The dipole moment μ_z of SnSe from energy bounds alone

SnSe has a bond of 2.35 Å, with z pointing from Sn to Se. Ĥ is the Coulomb Hamiltonian of 10 electrons (46 more are frozen) in 8 orbitals: 10σ² 11σ² 12σ² 6π⁴ of Hartree–Fock (RHF) in def2-TZVP (whose core potential replaces a further 28 electrons, not counted in the labels), and the span of their 3 most occupied MP2 natural virtuals. Its rounded integrals define a finite-basis problem, not the continuum one. Energies are in mEh, with totals counted from E(RHF) = −2613.252 Eh. The Fock levels are 10σ −845, 11σ −541, 12σ −344, 6π −331, 7π 96 and 13σ 284. Percentages are uncertified weights of vectors in excitations i → a of the RHF determinant (only the largest are listed).

ψ is the lowest of 328 ¹A₁ states (in C₂v), and A is the dipole moment μ_z, Σqz over all charges q, about the centre of nuclear charge (in D). Operators are projected on these states. Enclose ⟨A⟩ in ψ from the concavity of the lowest energy of Ĥ + λA, using a sharp floor under the second level and these trial states, found anew at each λ in fixed orbitals: configuration interaction truncated by excitation rank. Bounds are rounded outwards. Widths are taken from the printed bounds; other table entries, intermediate steps and diagnostics use unrounded values.

As exceptions, the worked example's bounds on ⟨A⟩, its δ, each λ* and ratios quoted in the text come from the printed numbers. The Ritz bound U is rounded up, and Temple's L down.

Shell by shell, RHF gives 21.829 (frozen electrons) − 2×4.985 (10σ) + 2×1.033 (11σ) + 2×0.246 (12σ) − 4×4.614 (6π) ≈ −4.04. A's spectrum lies between A₋ = −32.7 and A₊ = 41.5. With ψ as a trial state, the lowest ¹A₁ level of Ĥ + λ(A + 4) obeys E₀(λ) ≤ E₀(0) + λ(⟨A⟩ + 4). So ⟨A⟩ is enclosed by a Ritz bound U ≥ E₀(0) and Temple's L = E − σ²/(β − E) ≤ E₀(±λ), where E and σ are a trial state's mean energy and spread. β is the second level (at λ = 0, 93% 6π → 7π) rounded down, and is proved by an untimed Cholesky factorization after lifting the lowest state. λ is in mEh per D.

CISDT (127 functions) has U = −60.2. At λ = 10, L = −70.28 − 48.272²/(138 + 70.28) ≈ −81.5, so ⟨A⟩ ≥ −4 + (−81.5 + 60.2)/10 ≈ −6.2. At λ = −20, L = −137.59 − 74.305²/(27 + 137.59) ≈ −171.2, so ⟨A⟩ ≤ −4 + (−60.2 + 171.2)/20 ≈ 1.6.
λ | E | σ | β | L | ⟨A⟩
−50 | −485.9 | 108 | −359 | −577.7 | ≤ 6.4
−20 | −137.6 | 74.3 | 27 | −171.2 | ≤ 1.6
−10 | −82.2 | 81.9 | 92 | −120.7 | ≤ 2.1
−5 | −67.1 | 78.2 | 114 | −100.9 | ≤ 4.2
0 | −60.2 | 69.9 | 129 | −86.1 | –
2 | −59.8 | 65.7 | 133 | −82.2 | ≥ −15.0
5 | −61.4 | 58.9 | 137 | −78.9 | ≥ −7.8
10 | −70.3 | 48.3 | 138 | −81.5 | ≥ −6.2
20 | −110.3 | 44.8 | 120 | −119.1 | ≥ −7.0
50 | −409.6 | 67.6 | −88 | −423.9 | ≥ −11.3

Summed over excited states, the uncertified curvature −E₀″(0) is χ = 2×2.14²/267 (65% 6π → 7π) + 2×3.29²/472 (69% 6π² → 7π²) + 2×6.79²/478 (46% 12σ → 13σ) + 2×2.46²/528 (35% 12σ 6π → 7π 13σ) + … ≈ 0.314. If the uncertainty δ = U − L(0) = 25.9 and χ stayed constant, ±λ would give a width of 2δ/λ + χλ, which is least, 8.1, at λ* = √(51.8/0.314) ≈ 13. Of the actual 7.8, rounding aside, about 61% comes from curvature, 32% from the errors of L and the rest from the error of U. Upper bounds E cannot replace L: doing so at λ = ±0.5 would claim [−3.53, −3.36], and miss the true −3.26.

For each trial space, trying round λ in a range set by λ*, the excitation gap and A's spread, and with the width in units of 0.779, the distance from RHF's −4.039 to the uncertified true −3.260:
trial | dimension | ms each | δ | λ* | best λ tried | lower | upper | width
RHF | 1 | <0.1 | 470 | 55 | 20, −10 | A₋ | A₊ | 95
CISD | 44 | 0.2 | 46 | 17 | 20, −10 | −11 | 4 | 19
CISDT | 127 | 0.6 | 26 | 13 | 10, −20 | −6.2 | 1.6 | 10
CISDTQ | 251 | 2 | 3.6 | 4.8 | ±5 | −5.0 | −1.9 | 4.0
CISDTQ5 | 309 | 4 | 0.20 | 1.1 | ±1 | −3.60 | −2.86 | 0.95

From CISDT to CISDTQ5, δ shrinks 130-fold and the width 11-fold. The RHF value, −4.039, is first excluded by CISDTQ5, and that proves that correlation in this space raises ⟨A⟩ by 0.43 to 1.18 D. ⟨A⟩ is negative, as CISDTQ is the first to prove, so that the Se end is the negative one. Of the uncertified shift, 0.779, changes of occupation (chiefly 11σ −0.017, 12σ −0.030, 6π −0.101, 7π +0.116 and 13σ +0.036) supply 0.424. The other 0.355 is off-diagonal, A_pq times the density matrix, with its largest terms from 6π–7π (4×4.03×0.0393 ≈ 0.63), 12σ–13σ (2×5.26×(−0.0348) ≈ −0.37) and 11σ–12σ (2×6.32×0.00774 ≈ 0.098).

Varying Sn–Se, with new orbitals but λ kept near its best value above, CISDTQ5 gives:
Sn–Se | RHF value | β − U | δ | λ | lower | upper
2.00 Å | −1.92 | 258 | 0.13 | ±1 | −1.74 | −1.24
2.35 Å | −4.04 | 193 | 0.20 | ±1 | −3.60 | −2.86
2.70 Å | −6.07 | 141 | 0.28 | ±1 | −5.33 | −4.33
3.20 Å | −7.86 | 119 | 0.31 | ±1 | −7.9 | −6.6
3.80 Å | −6.33 | 99 | 0.12 | ±0.5 | −9.09 | −8.15

So ⟨A⟩ falls at each step from 2.00 Å to 3.80 Å.